TM gap above band 1 of a square photonic crystal of round rods, with plane group p4mm

Light in the plane of an infinite crystal obeys −∇²E = (2πν)² εE, for the field perpendicular to the plane, where ν is 1 over the vacuum wavelength. The cell is spanned by perpendicular vectors of length 1. With centres in fractional coordinates, ε = 6 in a disc of radius 0.2 centred at (0, 0); ε = 6 in a disc of radius 0.1 centred at (1/2, 1/2); and ε = 1 elsewhere. Bound max ν₁(k) and min ν₂(k) over the Brillouin zone.

Bounds, including that on |k|, are rounded outwards (lower ones down, upper ones up). So are the percentages that bound gap/midgap, which come from the printed bounds on ν.

Wave vectors are listed in the reciprocal basis, so exp(2πi G·r) is periodic for integers G = (h, j), and |G|² = h² + j². The discs fill f = π×0.2² ≈ 0.12566 and π×0.1² ≈ 0.03142 of the cell. So ε has mean 1.785 and Fourier coefficients 5 × Σ f F S, where F = 2J₁(x)/x at x = 2π|G| × radius, and S is the mean of exp(−2πi G·r) over the centres. These are the first few, with each entry calculated from unrounded values:

G | G² | x | F | S | coefficient
(1, 0) | 1 | 1.26, 0.63 | 0.815, 0.951 | 1, −1 | 0.363
(1, 1) | 2 | 1.78, 0.89 | 0.654, 0.904 | 1, 1 | 0.553
(2, 0) | 4 | 2.51, 1.26 | 0.393, 0.815 | 1, 1 | 0.375
(2, 1) | 5 | 2.81, 1.40 | 0.289, 0.773 | 1, −1 | 0.060
(2, 2) | 8 | 3.55, 1.78 | 0.064, 0.654 | 1, 1 | 0.143
(3, 0) | 9 | 3.77, 1.88 | 0.013, 0.617 | 1, −1 | −0.089
(3, 1) | 10 | 3.97, 1.99 | −0.028, 0.581 | 1, 1 | 0.074

Write [g] for a function's matrix in the kept plane waves. Ritz's method, with [ε], gives upper bounds. By Cauchy–Schwarz, multiplication by a positive g is at least the operator that is [1/g]⁻¹ on those waves and 0 on the rest. Apply that to g = c − ε, with a constant c > 6. The omitted waves then decouple and see ε = c. So replacing [ε] by c − [1/g]⁻¹ gives lower bounds, so long as each omitted wave has |k + G|² ≥ cν².

For example, at k = (1/2, 0) keep the two waves with |k + G|² = 0.25, the next having 1.25. The better standing wave puts 0.1571 + 0.0725 of its square in the discs, so ν₁² ≤ 0.25/(0.2296×6 + 0.7704×1), or ν₁ ≤ 0.342. For ν = 0.306, c ≈ 13.35, and the replacement's larger eigenvalue is c − 1/(0.2296×0.13605 + 0.7704×0.080972) ≈ 2.668, at most |k|²/ν² ≈ 2.670. So ν₁ ≥ 0.306 there.

Symmetry and time reversal leave 1/8 of the zone, a triangle with corners Γ = (0, 0), X = (1/2, 0) and M = (1/2, 1/2). There |k| ≤ 0.7072, so c = (least omitted |G| − 0.7072)²/0.59², rounded down, serves up to ν = 0.59. Where a coarse search puts the edges:

waves | next G² | c | ν₁ at M | ν₂ at X | time
13 | 5 | 6.71 | [0.336, 0.391] | [0.331, 0.415] | 5 ms
45 | 16 | 31.1 | [0.3826, 0.3850] | [0.4061, 0.4096] | 9 ms
137 | 45 | 103 | [0.38441, 0.38479] | [0.40858, 0.40912] | 38 ms
349 | 113 | 282 | [0.384668, 0.384748] | [0.40895, 0.40907] | 0.3 s

With 349 waves, the symmetry points and corners have:

k | vacuum ν² | ν₁ | ν₂
Γ | 0, 1 (×4) | [0.000, 0.001] | [0.555, 0.556]
X | 1/4 (×2) | [0.321, 0.322] | [0.408, 0.410]
M | 1/2 (×4) | [0.384, 0.385] | [0.530, 0.531]

The quadratic form is convex in k. So on a triangle, the top Ritz value in the centre's lowest state is greatest at a corner, and bounds ν₁ from above. Five triangles give ν₁ ≤ 0.3953:

corners | its ν there
Γ, X, (1/4, 1/4) | 0.0400, 0.3632, 0.2582
(1/4, 1/4), X, (1/2, 1/4) | 0.2739, 0.3381, 0.3718
(1/4, 1/4), (1/2, 1/4), (3/8, 3/8) | 0.2720, 0.3717, 0.3580
(3/8, 3/8), (1/2, 1/4), (1/2, 3/8) | 0.3629, 0.3557, 0.3790
(3/8, 3/8), (1/2, 3/8), M | 0.3678, 0.3771, 0.3953

For ν₂, take the lower-bound form, replace it by its tangent in k at the centre, and add a large penalty, of rank one, on its own lowest state there. The least eigenvalue is then at most ν₂², and concave in k, so it's least at a corner. Five triangles give ν₂ ≥ 0.3694:

corners | its ν there
Γ, (1/4, 0), (1/4, 1/4) | 0.5439, 0.5015, 0.4870
(1/4, 0), (3/8, 1/8), (1/4, 1/4) | 0.4994, 0.4541, 0.4951
(1/4, 0), X, (3/8, 1/8) | 0.4963, 0.3752, 0.4552
(1/4, 1/4), X, (1/2, 1/4) | 0.4798, 0.3694, 0.4294
(1/4, 1/4), (1/2, 1/4), M | 0.4625, 0.4364, 0.5062

Now bisect the worst cell repeatedly, each half keeping its parent's bound if that is better.

triangles | max ν₁ ≤ | min ν₂ ≥ | gap/midgap ≥ | time
1 + 1 | 0.4909 | 0.3429 | not proved | 95 ms
5 + 5 | 0.3953 | 0.3694 | not proved | 0.6 s
20 + 20 | 0.3848 | 0.4080 | 5.8% | 2.2 s
20 + 80 | 0.3848 | 0.4089 | 6.0% | 6.7 s

So 0.3848 < ν < 0.4089 has no TM mode. Conversely ν₁ ≥ 0.384668 at M and ν₂ ≤ 0.40907 at X, which encloses both edges and limits the ratio to 6.2%. Before rounding, the cutoff's uncertainty in those two levels makes up nearly all of the enclosures' combined width. Those two Ritz states hold 87% and 44% of their electric energy where ε = 6.

TE modes fill this gap: band 1 runs from 0 at Γ to above 0.578 at M.

With 145 waves and other sizes:

radius | max ν₁ | min ν₂
0.185, 0.085 | [0.398, 0.400] | [0.428, 0.430]
0.195, 0.095 | [0.388, 0.390] | [0.414, 0.416]
0.205, 0.105 | [0.379, 0.381] | [0.401, 0.403]
0.215, 0.115 | [0.371, 0.372] | [0.388, 0.390]

Raising ε anywhere lowers every frequency, so 0.39 < ν < 0.401 stays free of TM modes even if each radius errs independently by up to 0.005.